Ground-state phase diagram of the 4-state Potts model on the double hcp lattice

The infinite double hcp lattice has sites (0,0,0), (0,0,2) of type A and (0,1,−1), (1,0,1) of type B, repeated with periods (1,1,0), (−1,2,0) and (0,0,4), with metric R² = x² + xy + y² + 2z². Each site has one of 4 colours s, and H = Σ J δ(sᵢ, sⱼ), counting each pair once, with couplings labelled by symmetry class.

class | R² | example | pairs per site
1 | 3 | (0,0,0) to (1,0,1), A–B | 3
1′ | 3 | (0,0,0) to (1,1,0), A–A | 3/2
1″ | 3 | (1,0,1) to (0,2,1), B–B | 3/2

Bound the ground-state energy per site, E₀, for all real J₁, J₁′ and J₁″.

With spatial averages P = ⟨δ(sᵢ, sⱼ)⟩, the energy per site is E = 3J₁P₁ + (3/2)J₁′P₁′ + (3/2)J₁″P₁″. An inequality that holds in every state of a small cluster can be averaged over all the cluster's symmetry images. That makes it a linear constraint on these moments in any configuration, periodic or not. Below, a, b, c, … are the values on a cluster's sites, in order, and brackets give the classes of their pairs.

On the equilateral triangle a (0,0,0), b (0,−1,1), c (1,0,1) [ab, ac in class 1; bc in 1″], weights −1, 1, 1 give ⟨Σ N²⟩ = 3 − 4P₁ + 2P₁″ ≥ 1, or L₁ = 1 − 2P₁ + P₁″ ≥ 0. Here N is the total weight of the sites of one colour, and 4 integers with a given sum have the least Σ N² when as equal as possible.
On the equilateral triangle a (0,0,0), b (1,1,0), c (1,0,1) [ac, bc in 1; ab in 1′], weights 1, 1, −1 give ⟨Σ N²⟩ = 3 − 4P₁ + 2P₁′ ≥ 1, or L₂ = 1 − 2P₁ + P₁′ ≥ 0.
On the regular tetrahedron a (0,0,0), b (0,−1,1), c (1,0,1), d (−1,1,1) [ab, ac, ad in 1; bc, bd, cd in 1″], weights −1, 1, 1, 1 give ⟨Σ N²⟩ = 4 − 6P₁ + 6P₁″ ≥ 1+1, or L₃ = 1 − 3P₁ + 3P₁″ ≥ 0.
On the regular tetrahedron a (2,−1,0), b (0,0,0), c (1,1,0), d (1,0,1) [ad, bd, cd in 1; ab, ac, bc in 1′], weights 1, 1, 1, −1 give ⟨Σ N²⟩ = 4 − 6P₁ + 6P₁′ ≥ 1+1, or L₄ = 1 − 3P₁ + 3P₁′ ≥ 0.

These, with the obvious P₁ ≥ 0, P₁′ ≥ 0, 1 − P₁′ ≥ 0, P₁″ ≥ 0 and 1 − P₁″ ≥ 0, enclose a polytope with 11 vertices. As E is linear, its least value at a vertex bounds E₀ from below.

vertex | k with Lₖ = 0 | P₁ | P₁′ | P₁″ | E
I | 1, 2 | 1 | 1 | 1 | (6J₁ + 3J₁′ + 3J₁″)/2
II | – | 0 | 1 | 1 | (3J₁′ + 3J₁″)/2
III | 1, 2, 3, 4 | 2/3 | 1/3 | 1/3 | (4J₁ + J₁′ + J₁″)/2
IV | 1, 3 | 2/3 | 1 | 1/3 | (4J₁ + 3J₁′ + J₁″)/2
V | 2, 4 | 2/3 | 1/3 | 1 | (4J₁ + J₁′ + 3J₁″)/2
VI | 3 | 1/3 | 1 | 0 | (2J₁ + 3J₁′)/2
VII | 4 | 1/3 | 0 | 1 | (2J₁ + 3J₁″)/2
VIII | 3, 4 | 1/3 | 0 | 0 | J₁
IX | – | 0 | 1 | 0 | 3J₁′/2
X | – | 0 | 0 | 1 | 3J₁″/2
XI | – | 0 | 0 | 0 | 0

Periodic structures realize these:
I: colour 1 everywhere.
II: colour 1 where z ≡ 2 mod 4; colour 2 for 0; otherwise colour 3 (4-site cell).
III: colour 1 where x + y + z ≡ 0 mod 2; otherwise colour 2 (8-site cell).
IV: colour 1 where 2x + 2y + 3z ≡ 1 mod 6; otherwise colour 2 (12-site cell).
V: colour 1 where 4x + 3z ≡ 2 mod 12; colour 2 for 8; otherwise colour 3 (12-site cell).
VI: colour 1 where 4x + 3z ≡ 3 mod 12; colour 2 for 5; colour 3 for 7, 9; otherwise colour 4 (12-site cell).
VII: colour 1 where 4x + 3z ≡ 0, 6 mod 12; colour 2 for 1, 2, 4, 5, 9; otherwise colour 3 (12-site cell).
VIII: colour 1 where 4x + 3z ≡ 0, 5, 6, 11 mod 12; colour 2 for 7, 8, 9, 10; otherwise colour 3 (12-site cell).
IX: colour 1 where 2x + 2y + 3z ≡ 1 mod 6; colour 2 for 5; colour 3 for 3; otherwise colour 4 (12-site cell).
X: colour 1 where 2x + 3z ≡ 0 mod 6; colour 2 for 4; colour 3 for 2; otherwise colour 4 (12-site cell).
XI: colour 1 at (0,0,0), (0,2,1), (0,0,2), (2,0,3); colour 2 at (3,0,0), (1,0,1), (3,0,2), (1,2,3); colour 3 at (0,3,0), (2,1,1), (0,3,2), (0,1,3); otherwise colour 4, with periods (2,2,0), (−2,4,0), (0,0,4) (16-site cell).

As all 11 are realized, the bound is always exact. A realized vertex is a ground state wherever no adjacent vertex (in brackets) is lower, for example:
V: J₁ + J₁′ ≥ 0 (I), J₁″ ≤ 0 (III), 2J₁ + J₁′ ≤ 0 (VII).
VI: 2J₁ + J₁″ ≥ 0 (IV), J₁′ ≤ 0 (VIII), J₁ ≤ 0 (IX).
VII: 2J₁ + J₁′ ≥ 0 (V), J₁″ ≤ 0 (VIII), J₁ ≤ 0 (X).
VIII: 2J₁ + J₁′ + J₁″ ≥ 0 (III), J₁′ ≥ 0 (VI), J₁″ ≥ 0 (VII), J₁ ≤ 0 (XI).
IX: J₁″ ≥ 0 (II), J₁ ≥ 0 (VI), J₁′ ≤ 0 (XI).
X: J₁′ ≥ 0 (II), J₁ ≥ 0 (VII), J₁″ ≤ 0 (XI).
XI: J₁ ≥ 0 (VIII), J₁′ ≥ 0 (IX), J₁″ ≥ 0 (X).

The last table starts from the box in which each moment has its own range, and admits the Lₖ by cluster size. It counts the region's vertices and those that a structure realizes. The searches whose results were kept took 0.02 s, with candidate clusters and inequalities already listed.

inequalities | vertices | realized | relative volume
none | 8 | 5 | 1.62
up to 3 sites | 8 | 5 | 1.08
up to 4 sites | 11 | 11 | 1.00